Stability against breakup of charges (+2, +1, −1, −2) of masses (∞, 5, 1, 1) in a plane

Four point charges move in a continuous plane, with H = Σ pᵢ²/2mᵢ + Σᵢ<ⱼ qᵢqⱼ/rᵢⱼ and ħ = 1. Particles 1 to 4 have charges +2, +1, −1, −2 and masses ∞, 5, 1, 1. E is the bottom of the spectrum. Labels such as 13 name groups of particles. Is there a bound state, and by how much?

All bounds are rounded outwards (lower ones down, upper ones up), with T and the required −V rounded up. Percentages come from the printed numbers and, except the first trial function's, are rounded down.

By the HVZ theorem the continuum starts at the lowest breakup into two fragments. A trial energy proves binding only against lower bounds on those. A fragment with no attraction counts as 0, and a pair with attraction −g/r and ν = 1/mᵢ + 1/mⱼ has −2g²/ν. Triples are bounded below by a verified local energy (Barta) or by their pairs. Upper bounds come from Gaussians or from their own breakups. Rounded outwards:
13: g = 2, ν = 1, energy −8
14: g = 4, ν = 1, energy −32
23: g = 1, ν = 1.2, energy [−1.667, −1.666]
24: g = 2, ν = 1.2, energy [−6.667, −6.666]
123: [−8.014, −8.000], not shown to be below its pair 13
124: [−32.246, −32.132], at least 0.41% below its pair 14
134: [−32.068, −32.000], not shown to be below its pair 14
234: [−6.679, −6.666], not shown to be below its pair 24

The breakups are:
fragments | their charges | energy
14 + 23 | 0, 0 | [−33.667, −33.666]
124 + 3 | +1, −1 | [−32.246, −32.132]
134 + 2 | −1, +1 | [−32.068, −32.000]
13 + 24 | +1, −1 | [−14.667, −14.666]
123 + 4 | +2, −2 | [−8.014, −8.000]
234 + 1 | −2, +2 | [−6.679, −6.666]
12 + 34 | +3, −3 | 0
The lowest is 14 + 23.

A first trial function is exp(−Σ aᵢⱼrᵢⱼ²), with a₁₃ = 0.042, a₁₄ = 25, a₂₃ = 1.1, a₂₄ = 0.029 and the rest zero. Its kinetic energy is Σaν ≈ (0.042 × 1 + 25 × 1 + 1.1 × 1.2 + 0.029 × 1.2) ≈ 26.4. Each ⟨1/r⟩ is √(2π/Ω), where Ω is the pair's resistance in a network of conductances aᵢⱼ: Ω₁₂ = 14.40, Ω₁₃ = 14.24, Ω₁₄ = 0.03997, Ω₂₃ = 0.8951, Ω₂₄ = 14.41, Ω₃₄ = 14.25. The potential energy is 2 × 0.6606 − 2 × 0.6643 − 4 × 12.54 − 2.649 − 2 × 0.6603 + 2 × 0.6640 ≈ −52.8. The total, about −26.4, is 22% short of −33.667.

Sums of such Gaussians, with every aᵢⱼ locally optimized as a random search adds terms, under a growing cap on their widths, give in ball arithmetic the upper bounds U. Margins are relative, and rounded down.
Gaussians | U | margin below −33.667 | seconds
1 | −26.4 | −21.6% | 0.06
3 | −32.8 | −2.58% | 0.2
8 | −33.5 | −0.497% | 0.7
20 | −34.039 | 1.10% | 1.6
60 | −34.248 | 1.72% | 3.6
200 | −34.269 | 1.78% | 11

U first passes −33.667 with 20 Gaussians. The system is bound, by at least 0.602. A separate splitting of H into triples gives E ≥ −36.32, so the binding energy is at most 2.66.

In the last trial state (⟨1/r⟩ is rounded so as to raise the energy, and ⟨r⟩ is uncertified):
pairs | qᵢqⱼ | ⟨1/r⟩ | ⟨r⟩ | ⟨r⟩ of the pair alone
12 | +2 | 3.5828 | 0.402 | –
13 | −2 | 3.7263 | 0.544 | 0.250
14 | −4 | 15.543 | 0.130 | 0.125
23 | −1 | 3.6600 | 0.523 | 0.600
24 | −2 | 4.2808 | 0.411 | 0.300
34 | +2 | 3.0717 | 0.570 | –
Its potential energy is thus V ≤ −68.537, and its kinetic energy is found to be T ≤ 4.7102/m₂ + 2.4091/m₃ + 30.919/m₄. For other masses the same state, best dilated, gives E ≤ −V²/(4T). That proves binding if it's below each breakup whose fragments don't have opposite charges, since a 1/r tail binds any that do. For example:
change | T | E ≤ | those breakups ≥ | verdict
m₂ × 0.5 | 35.213 | −33.34 | −33.43 (14 + 23) | undecided
m₂ × 0.9 | 34.375 | −34.16 | −33.64 (14 + 23) | bound
m₂ × 1.1 | 34.185 | −34.35 | −33.70 (14 + 23) | bound
m₂ × 2 | 33.800 | −34.74 | −33.82 (14 + 23) | bound
m₃ × 0.5 | 36.680 | −32.01 | −32.91 (14 + 23) | undecided
m₃ × 0.9 | 34.538 | −34.00 | −33.53 (14 + 23) | bound
m₃ × 1.1 | 34.052 | −34.48 | −33.81 (14 + 23) | bound
m₃ × 2 | 33.066 | −35.51 | −34.86 (14 + 23) | bound
m₄ × 0.5 | 65.190 | −18.01 | −17.67 (14 + 23) | bound
m₄ × 0.9 | 37.706 | −31.14 | −30.47 (14 + 23) | bound
m₄ × 1.1 | 31.460 | −37.32 | −36.87 (14 + 23) | bound
m₄ × 2 | 18.811 | −62.42 | −65.67 (14 + 23) | undecided
At the original masses it's enough that −V ≥ 67.936 > √(4 × 34.271 × 33.667). The repulsions add up to at most 13.31 and can only raise thresholds, so they could all be 4.5% stronger.